Ising model on the NbO net, with J₁, J₂, J₄, J₄′ and h

The infinite NbO net consists of the integer points (x, y, z) with one or two odd coordinates, with metric R² = x² + y² + z². Each site has a spin σ = ±1, and H = Σ J σᵢσⱼ − Σ h σᵢ, counting each pair once, with couplings labelled by symmetry class.

class | R² | example | pairs per site
1 | 1 | (1,0,0) to (1,1,0) | 2
2 | 2 | (1,0,0) to (0,1,0) | 4
4 | 4 | (0,1,0) to (2,1,0), a site at its midpoint | 2
4′ | 4 | (−1,0,0) to (1,0,0), no site at its midpoint | 1

Bound the ground-state energy per site, E₀, for (J₁, J₂, J₄, J₄′, h) = (6, 1, 2, 2, 5), (−5, 2, 1, 1, 3), (−10, 6, 6, −9, 41), (6, 1, 1, 5, 37), (−5, 4, 2, 3, 30) and (5, −1, −4, 5, 22).

With spatial averages M = ⟨σ⟩ and C = ⟨σᵢσⱼ⟩, the energy per site is E = 2J₁C₁ + 4J₂C₂ + 2J₄C₄ + J₄′C₄′ − hM. An inequality that holds in every state of a small cluster can be averaged over all the cluster's symmetry images. That makes it a linear constraint on these moments in any configuration, periodic or not. Below, a, b, c, … are the values on a cluster's sites, in order, and brackets give the classes of their pairs. Each step adds a constraint that the last optimum violates, and minimizes E again. The steps were picked from a wider search, with the final certificate known.

For (6, 1, 2, 2, 5), E = −5M + 12C₁ + 4C₂ + 4C₄ + 2C₄′. Term by term, E ≥ −27 at the moments (M, C₁, C₂, C₄, C₄′) = (1, −1, −1, −1, −1).
On the pair a (1,0,0), b (0,1,0) [in class 2], L₁ = ⟨(1−a)(1−b)⟩ = 1 − 2M + C₂ ≥ 0. It was −2 at the last optimum; now linear programming gives E ≥ −22 at (0, −1, −1, −1, −1).
On the straight row a (0,1,0), b (1,1,0), c (2,1,0) [ab, bc in class 1; ac in 4], ⟨(a+b+c)²⟩ = 3 + 4C₁ + 2C₄ ≥ 1, as the sum is odd, so L₂ = 1 + 2C₁ + C₄ ≥ 0. It was −2; now E ≥ −14 at (0, −1, −1, 1, −1).
On (1,0,0), (0,1,0), (1,1,0) [ac, bc in 1; ab in 2], (a+b+c)² ≥ 1 gives L₃ = 1 + 2C₁ + C₂ ≥ 0. It was −2; now E ≥ −11 at (1, −1, 1, 1, −1).
On (−1,0,0), (1,0,0) [in class 4′], L₄ = ⟨(1−a)(1−b)⟩ = 1 − 2M + C₄′ ≥ 0. It was −2; now E ≥ −10 at (0, 0, −1, −1, −1).
On (1,0,0), (0,1,0), (0,0,1) [all pairs in class 2], (a+b+c)² ≥ 1 gives L₅ = 1 + 3C₂ ≥ 0. It was −2; now E ≥ −9 at (1/3, −1/3, −1/3, −1/3, −1/3).
On the square a (0,−1,0), b (−1,0,0), c (1,0,0), d (0,1,0) [ab, ac, bd, cd in 2; ad, bc in 4′], ⟨(a+b+c+d−1)²⟩ = 5 − 8M + 8C₂ + 4C₄′ ≥ 1, so L₆ = 1 − 2M + 2C₂ + C₄′ ≥ 0. It was −2/3; now E ≥ −17/2 at (1/2, −1/2, 0, 0, 0).
On a (1,0,0), b (0,1,0), c (1,1,0), d (2,1,0) [ac, bc, cd in 1; ab, ad in 2; bd in 4], ⟨(a+b+c+d−1)²⟩ = 5 − 8M + 6C₁ + 4C₂ + 2C₄ ≥ 1, so L₇ = 2 − 4M + 3C₁ + 2C₂ + C₄ ≥ 0. It was −3/2; now E ≥ −65/8 at (1/8, −1/2, 0, 0, −3/4).
On the centred square a (1,0,0), b (0,1,0), c (1,1,0), d (2,1,0), e (1,2,0) [ac, bc, cd, ce in 1; ab, ad, be, de in 2; ae, bd in 4], ⟨(a+b+2c+d+e−1)²⟩ = 9 − 12M + 16C₁ + 8C₂ + 4C₄ ≥ 1, so L₈ = 2 − 3M + 4C₁ + 2C₂ + C₄ ≥ 0. It was −3/8; now E ≥ −8 at (0, −1/2, 0, 0, −1).
The certificate is E + 8 = (11/3)L₂ + (5/3)L₃ + (7/6)L₄ + (5/6)L₆ + (1/3)L₈, in which no term is negative. From above, a search of periodic cells suggests σ = −1 only at (1,0,0), (0,1,0), (3,1,0), (1,2,0), (0,0,1), (2,0,1), (2,1,1), (1,2,1), (0,3,1), (0,1,2), (1,1,2), (1,0,3), with periods (2,2,2), (2,−2,2), (−2,2,2) (24-site cell). Per cell 36 of 48, 48 of 96, 24 of 48 and 24 of 24 pairs are antiparallel, which matches the optimum, so E₀ = −8.
Relative to the ordering energy (a uniformly random configuration’s energy minus this one’s), 8, the gap went 238%, 175%, 75%, 38%, 25%, 13%, 6.3%, 1.6%, 0, and dropping one constraint reopens it to 54% (L₂), 6.9% (L₃), 1.4% (L₆) or 1.6% (L₈). Dropping just L₄ costs nothing. For general couplings the multipliers are (6J₄ + 2J₄′ − h)/3 on L₂, (3J₁ − 6J₄ + 2J₄′ − h)/3 on L₃, (3J₁ − 12J₂ − 6J₄ + 4J₄′ + h)/6 on L₄, (12J₂ + 6J₄ + 2J₄′ − 3J₁ − h)/6 on L₆ and (h − 2J₄′)/3 on L₈. Varying h alone, the proof holds for 4 ≤ h ≤ 10. Above 10 the structure is beaten by σ = −1 only where x + y + z ≡ 0 mod 3 (9-site cell), with moments (1/3, −1/3, 1/3, −1/3, −1/3).

For (−5, 2, 1, 1, 3), E = −3M − 10C₁ + 8C₂ + 2C₄ + C₄′. With L₁ to L₈, E ≥ −46/3 at (1/3, 1, −1/3, −1, 1/3).
On (0,1,0), (2,1,0) [in class 4], L₉ = ⟨(1−a)(1−b)⟩ = 1 − 2M + C₄ ≥ 0. It was −2/3; now E ≥ −15 at (0, 1, −1/3, −1, −1/3).
On the sites of L₃, (a+b−c)² ≥ 1 gives L₁₀ = 1 − 2C₁ + C₂ ≥ 0. It was −4/3; now E ≥ −25/3 at (0, 1/3, −1/3, −1, −1/3).
On the sites of L₂, (a−b+c)² ≥ 1 gives L₁₁ = 1 − 2C₁ + C₄ ≥ 0. It was −2/3; now E ≥ −22/3 at (1/3, 1/3, −1/3, −1/3, 1/3).
On the sites of L₈, ⟨(a+b−2c+d+e−1)²⟩ = 9 − 4M − 16C₁ + 8C₂ + 4C₄ ≥ 1, so L₁₂ = 2 − M − 4C₁ + 2C₂ + C₄ ≥ 0. It was −2/3; now E ≥ −20/3 at (−1/3, 1/3, −1/3, −1/3, −1).
On a (0,−1,0), b (−1,0,0), c (1,0,0), d (0,1,0), e (0,0,1) [ab, ac, ae, bd, be, cd, ce, de in 2; ad, bc in 4′], ⟨(a+b+c+d+e)²⟩ = 5 + 16C₂ + 4C₄′ ≥ 1, so L₁₃ = 1 + 4C₂ + C₄′ ≥ 0. It was −4/3; now E ≥ −6 at (1/3, 1/3, −1/3, 1/3, 1/3).
The certificate is E + 6 = (1/2)L₆ + L₁₀ + 2L₁₂ + (1/2)L₁₃. Take σ = −1 only at (1,0,0), (0,1,0), (1,1,0), (1,2,0), (1,3,0), (0,0,1), (1,0,1), (2,0,1), (3,0,1), (0,1,1), (0,1,2), (0,1,3), with periods (2,2,2), (2,−2,2), (−2,2,2) (24-site cell). Per cell 12 of 48, 48 of 96, 24 of 48 and 24 of 24 pairs are antiparallel, and the moments are (0, 1/2, 0, 0, −1), so E₀ = −6.
Relative to the ordering energy, 6, the gap went 156%, 150%, 39%, 22%, 11%, 0, and dropping one constraint reopens it to 3.3% (L₆), 8.3% (L₁₀), 22% (L₁₂) or 11% (L₁₃). The simpler choice of σ = −1 only at (0,0,1), (1,0,1), (1,0,2), with periods (1,1,1), (2,0,−2), (0,2,−2) (9-site cell) has moments (1/3, 1/3, 0, −1/3, −1/3), so the certificate's nonzero terms are L₁₀ = 1/3 and L₁₃ = 2/3, and it lies 1/3 + (1/2)·(2/3) = 2/3 above the lower bound.

For (−10, 6, 6, −9, 41), E = −41M − 20C₁ + 24C₂ + 12C₄ − 9C₄′. With L₁ to L₁₃, E ≥ −38 at (1/3, 1/6, −1/3, −1/3, 1).
On the sites of L₇, ⟨(a+b−c+d−1)²⟩ = 5 − 4M − 6C₁ + 4C₂ + 2C₄ ≥ 1, so L₁₄ = 2 − 2M − 3C₁ + 2C₂ + C₄ ≥ 0. It was −1/6; now E ≥ −332/9 at (1/3, 1/9, −1/3, −1/3, 1).
On the square a (1,0,0), b (0,1,0), c (2,1,0), d (1,2,0) [ab, ac, bd, cd in 2; ad, bc in 4], ⟨(a+b+c+d−1)²⟩ = 5 − 8M + 8C₂ + 4C₄ ≥ 1, so L₁₅ = 1 − 2M + 2C₂ + C₄ ≥ 0. It was −2/3; now E ≥ −217/6 at (1/2, 1/3, 0, 0, 1).
On the sites of L₈, ⟨(a+b−c+d+e−2)²⟩ = 9 − 12M − 8C₁ + 8C₂ + 4C₄ ≥ 1, so L₁₆ = 2 − 3M − 2C₁ + 2C₂ + C₄ ≥ 0. It was −1/6; now E ≥ −69/2 at (1/2, 1/4, 0, 0, 1).
The certificate is E + 69/2 = (7/2)L₁ + (7/4)L₉ + (1/4)L₁₅ + 10L₁₆ + 9(1 − C₄′). Take σ = −1 only at (3,1,0), (1,2,0), (3,2,0), (0,0,1), (1,0,1), (1,2,1), (2,1,2), (3,1,2), (2,3,2), (0,0,3), (0,3,3), (2,3,3), with periods (4,0,0), (0,4,0), (0,0,4) (48-site cell). Per cell 36 of 96, 96 of 192, 48 of 96 and 0 of 48 pairs are antiparallel, which matches the optimum, so E₀ = −69/2.
Relative to the ordering energy, 69/2, the gap went 10%, 6.9%, 4.8%, 0, and dropping one constraint reopens it to 7.8% (L₁), 7.8% (L₉), 0.33% (L₁₅) or 4.8% (L₁₆). For general couplings the multipliers are (J₁ − 4J₄ + h)/2 on L₁, (J₁ − 8J₂ + 4J₄ + h)/4 on L₉, (3J₁ + 8J₂ + 4J₄ − h)/4 on L₁₅, −J₁ on L₁₆ and −J₄′ on (1 − C₄′). Varying h alone, the proof holds for 34 ≤ h ≤ 42. Above 42 the structure is beaten by σ = +1 everywhere, with moments (1, 1, 1, 1, 1).

For (6, 1, 1, 5, 37), E = −37M + 12C₁ + 4C₂ + 2C₄ + 5C₄′. With L₁ to L₁₆, E ≥ −30 at (1, −1/3, 1, 1, 1).
On (1,0,0), (1,1,0) [in class 1], L₁₇ = ⟨(1−a)(1−b)⟩ = 1 − 2M + C₁ ≥ 0. It was −4/3; now E ≥ −37/2 at (1/2, 0, 0, 0, 0).
On the sites of L₈, ⟨(a+b+c+d+e−2)²⟩ = 9 − 20M + 8C₁ + 8C₂ + 4C₄ ≥ 1, so L₁₈ = 2 − 5M + 2C₁ + 2C₂ + C₄ ≥ 0. It was −1/2; now E ≥ −88/5 at (3/5, 1/5, 1/5, 1/5, 1/5).
On the regular octahedron a (0,0,−1), b (0,−1,0), c (−1,0,0), d (1,0,0), e (0,1,0), f (0,0,1) [ab, ac, ad, ae, bc, bd, bf, ce, cf, de, df, ef in 2; af, be, cd in 4′], ⟨(a+b+c+d+e+f−3)²⟩ = 15 − 36M + 24C₂ + 6C₄′ ≥ 1, so L₁₉ = 7 − 18M + 12C₂ + 3C₄′ ≥ 0. It was −4/5; now E ≥ −158/9 at (5/9, 1/9, 2/9, 1/9, 1/9).
The certificate is E + 158/9 = (29/6)L₄ + (1/3)L₉ + (26/3)L₁₇ + (5/3)L₁₈ + (1/18)L₁₉. Take σ = −1 only at (−1,0,0), (0,1,0), (1,0,1), (0,1,3), with periods (2,0,−2), (0,2,−2), (2,2,2) (18-site cell). Per cell 16 of 36, 28 of 72, 16 of 36 and 8 of 18 pairs are antiparallel, which matches the optimum, so E₀ = −158/9.
Relative to the ordering energy, 158/9, the gap went 71%, 5.4%, 0.25%, 0, and dropping one constraint reopens it to 31% (L₄), 0.63% (L₉), 53% (L₁₇), 3.2% (L₁₈) or 0.25% (L₁₉). As C₄′ = 1/9 + (4/3)L₄ − (2/3)L₉ − (4/3)L₁₇ + (2/3)L₁₈ − (1/9)L₁₉, any configuration within ε of E₀ has 1/9 − 2ε ≤ C₄′ ≤ 1/9 + (2/5)ε.

For (−5, 4, 2, 3, 30), E = −30M − 10C₁ + 16C₂ + 4C₄ + 3C₄′. With L₁ to L₁₉, E ≥ −53/3 at (2/3, 2/3, 1/3, 2/3, 1/3).
The certificate is E + 53/3 = 6L₁ + (5/2)L₄ + L₁₂ + 3L₁₆ + (1/6)L₁₉. Take σ = −1 only at (0,0,1), (0,1,1), with periods (0,2,0), (2,0,2), (2,0,−2) (12-site cell). Per cell 4 of 24, 16 of 48, 4 of 24 and 4 of 12 pairs are antiparallel, which matches the optimum, so E₀ = −53/3.
Relative to the ordering energy, 53/3, dropping one constraint reopens the gap to 5.3% (L₁), 19% (L₄), 1.3% (L₁₆) or 1.9% (L₁₉). Dropping just L₁₂ costs nothing. As C₄ = 2/3 − 3L₁ − (1/4)L₄ − L₁₂ + 2L₁₆ + (1/12)L₁₉, any configuration within ε of E₀ has 2/3 − ε ≤ C₄ ≤ 2/3 + (2/3)ε.

For (5, −1, −4, 5, 22), E = −22M + 10C₁ − 4C₂ − 8C₄ + 5C₄′. With L₁ to L₁₉, E ≥ −27 at (0, −1, 1, 1, −1).
On (−1,0,0), (1,0,0), (0,1,0) [ac, bc in 2; ab in 4′], (a+b−c)² ≥ 1 gives L₂₀ = 1 − 2C₂ + C₄′ ≥ 0. It was −2; now E ≥ −111/5 at (1/5, −3/5, 1/5, 1, −3/5).
On the rectangle a (1,1,0), b (−1,1,0), c (−1,0,0), d (1,0,0) [bc, da in 1; ab in 4; cd in 4′], one of a = b, b ≠ c, c ≠ d, d ≠ a must fail. Their failure rates obey (1 − C₄)/2 + 2(1 + C₁)/2 + (1 + C₄′)/2 ≥ 1, or L₂₁ = 2 + 2C₁ − C₄ + C₄′ ≥ 0. It was −4/5; now E ≥ −65/3 at (1/3, −1/3, 1/3, 1, −1/3).
On (1,0,0), (1,2,0), (1,0,1) [ac in 1; ab in 4; bc in a further class 5, with R² = 5], (a−b+c)² ≥ 1 gives 1 + C₁ − C₄ − C₅ ≥ 0. On the tetrahedron a (−1,0,0), b (1,0,0), c (1,1,0), d (1,0,1) [bc, bd in 1; cd in 2; ab in 4′; ac, ad in 5], ⟨(a+b+c+d−1)²⟩ = 5 − 8M + 4C₁ + 2C₂ + 2C₄′ + 4C₅ ≥ 1, so 2 − 4M + 2C₁ + C₂ + C₄′ + 2C₅ ≥ 0. Adding these two with weights 2 and 1 cancels C₅ and leaves L₂₂ = 4 − 4M + 4C₁ + C₂ − 2C₄ + C₄′ ≥ 0. It was −2/3; now E ≥ −149/7 at (3/7, −1/7, 3/7, 1, −1/7).
On (1,0,0), (1,2,0), (1,0,1) [ac in 1; ab in 4; bc in 5], (a−b+c)² ≥ 1 gives 1 + C₁ − C₄ − C₅ ≥ 0. On (1,0,0), (1,2,0), (−1,0,1) [ab in 4; ac in 5; bc in a further class 8, with R² = 9], (a−b+c)² ≥ 1 gives 1 − C₄ + C₅ − C₈ ≥ 0. On the tetrahedron a (−1,0,0), b (1,0,0), c (1,0,1), d (1,2,1) [bc in 1; ab, cd in 4′; ac, bd in 5; ad in 8], ⟨(a+b+c+d−1)²⟩ = 5 − 8M + 2C₁ + 4C₄′ + 4C₅ + 2C₈ ≥ 1, so 2 − 4M + C₁ + 2C₄′ + 2C₅ + C₈ ≥ 0. Adding these three with weights 3, 1 and 1 cancels C₅ and C₈ and leaves 6 − 4M + 4C₁ − 4C₄ + 2C₄′ ≥ 0, or L₂₃ = 3 − 2M + 2C₁ − 2C₄ + C₄′ ≥ 0. It was −2/7; now E ≥ −21 at (1/2, 0, 1/2, 1, 0).
The certificate is E + 21 = 2L₄ + 8L₁₇ + 2L₂₀ + L₂₃ + 6(1 − C₄). Take σ = −1 only at (1,0,0), (0,1,0), (2,1,0), (1,2,0), (0,0,1), (2,0,1), (0,2,1), (2,2,1), (1,0,2), (0,1,2), (2,1,2), (1,2,2), with periods (4,0,0), (0,4,0), (0,0,4) (48-site cell). Per cell 48 of 96, 48 of 192, 0 of 96 and 24 of 48 pairs are antiparallel, which matches the optimum, so E₀ = −21.
Relative to the ordering energy, 21, the gap went 29%, 5.7%, 3.2%, 1.4%, 0, and dropping one constraint reopens it to 4.2% (L₄), 38% (L₁₇), 9.5% (L₂₀) or 1.4% (L₂₃). The simpler choice of σ = +1 everywhere has moments (1, 1, 1, 1, 1), so the certificate's nonzero term is L₂₃ = 2, and it lies 2 above the lower bound.

The searches whose results were kept took 1 s.